Ground-state phase diagram of the Ising model on the honeycomb lattice

The infinite honeycomb lattice consists of the integer points (x, y) with x − y not divisible by 3, with metric R² = x² + xy + y². Each site has a spin σ = ±1, and H = Σ J σᵢσⱼ, counting each pair once, with couplings labelled by symmetry class.

class | R² | example | pairs per site
1 | 1 | (1,0) to (0,1) | 3/2
2 | 3 | (2,0) to (0,1) | 3
6 | 12 | (−2,0) to (0,2) | 3

Bound the ground-state energy per site, E₀, for all real J₁, J₂ and J₆.

With spatial averages C = ⟨σᵢσⱼ⟩, the energy per site is E = (3/2)J₁C₁ + 3J₂C₂ + 3J₆C₆. An inequality that holds in every state of a small cluster can be averaged over all the cluster's symmetry images. That makes it a linear constraint on these moments in any configuration, periodic or not. Below, a, b, c, … are the values on a cluster's sites, in order, and brackets give the classes of their pairs.

On the triangle a (1,0), b (2,0), c (0,1) [ab, ac in class 1; bc in 2], ⟨(b+c−a)²⟩ = 3 − 4C₁ + 2C₂ ≥ 1, as the sum is odd, so L₁ = 1 − 2C₁ + C₂ ≥ 0.
On the straight row a (0,−1), b (1,0), c (2,1) [ab, bc in 2; ac in 6], (a−b+c)² ≥ 1 gives L₂ = 1 − 2C₂ + C₆ ≥ 0.
On (2,−2), (−2,0), (0,2) [all pairs in class 6], (a+b+c)² ≥ 1 gives L₃ = 1 + 3C₆ ≥ 0.
On (2,0), (0,1), (1,2) [all pairs in class 2], (a+b+c)² ≥ 1 gives L₄ = 1 + 3C₂ ≥ 0.
On the sites of L₁, (a+b+c)² ≥ 1 gives L₅ = 1 + 2C₁ + C₂ ≥ 0.

These, with the obvious 1 − C₆ ≥ 0, enclose a polytope with 8 vertices. As E is linear, its least value at a vertex bounds E₀ from below.

vertex | k with Lₖ = 0 | C₁ | C₂ | C₆ | E
I | 1, 2 | 1 | 1 | 1 | (3J₁ + 6J₂ + 6J₆)/2
II | 2, 5 | −1 | 1 | 1 | (6J₂ + 6J₆ − 3J₁)/2
III | 1, 4 | 1/3 | −1/3 | 1 | (J₁ − 2J₂ + 6J₆)/2
IV | 4, 5 | −1/3 | −1/3 | 1 | (6J₆ − J₁ − 2J₂)/2
V | 1, 2, 3 | 2/3 | 1/3 | −1/3 | J₁ + J₂ − J₆
VI | 1, 3, 4 | 1/3 | −1/3 | −1/3 | (J₁ − 2J₂ − 2J₆)/2
VII | 3, 4, 5 | −1/3 | −1/3 | −1/3 | (−J₁ − 2J₂ − 2J₆)/2
VIII | 2, 3, 5 | −2/3 | 1/3 | −1/3 | J₂ − J₁ − J₆

Periodic structures realize these:
I: σ = +1 everywhere.
II: σ = −1 only where x − y ≡ 2 mod 3 (2-site cell).
III: σ = −1 only where x − y ≡ 1, 2 mod 6 (4-site cell).
IV: σ = −1 only where x + y ≡ 0 mod 2 (4-site cell).
V: σ = −1 only where x − y ≡ 1, 2, 4, 5 mod 12 (8-site cell).
VI: σ = −1 only where y ≡ 0, 1 mod 4 (8-site cell).
VII: σ = −1 only where 4x − y ≡ 1, 2, 4, 11 mod 12 (8-site cell).
VIII: σ = −1 only where x − y ≡ 1, 4, 8, 11 mod 12 (8-site cell).

As all 8 are realized, the bound is always exact. A realized vertex is a ground state wherever no adjacent vertex (in brackets) is lower, for example:
II: J₁ ≥ 0 (I), J₁ ≥ 4J₂ (IV), J₁ ≥ 4J₂ + 8J₆ (VIII).
III: J₁ + 4J₂ ≥ 0 (I), J₁ ≤ 0 (IV), J₆ ≤ 0 (VI).
IV: 4J₂ ≥ J₁ (II), J₁ ≥ 0 (III), J₆ ≤ 0 (VII).
V: J₁ + 4J₂ + 8J₆ ≥ 0 (I), J₁ + 4J₂ ≤ 0 (VI), J₁ ≤ 0 (VIII).
VI: J₆ ≥ 0 (III), J₁ + 4J₂ ≥ 0 (V), J₁ ≤ 0 (VII).
VII: J₆ ≥ 0 (IV), J₁ ≥ 0 (VI), 4J₂ ≥ J₁ (VIII).
VIII: 4J₂ + 8J₆ ≥ J₁ (II), J₁ ≥ 0 (V), J₁ ≥ 4J₂ (VII).

The last table starts from the box in which each moment has its own range, and admits the Lₖ by cluster size. It counts the region's vertices and those that a structure realizes. The searches whose results were kept took 0.4 s.

inequalities | vertices | realized | relative volume
none | 8 | 2 | 5.06
up to 3 sites | 8 | 8 | 1.00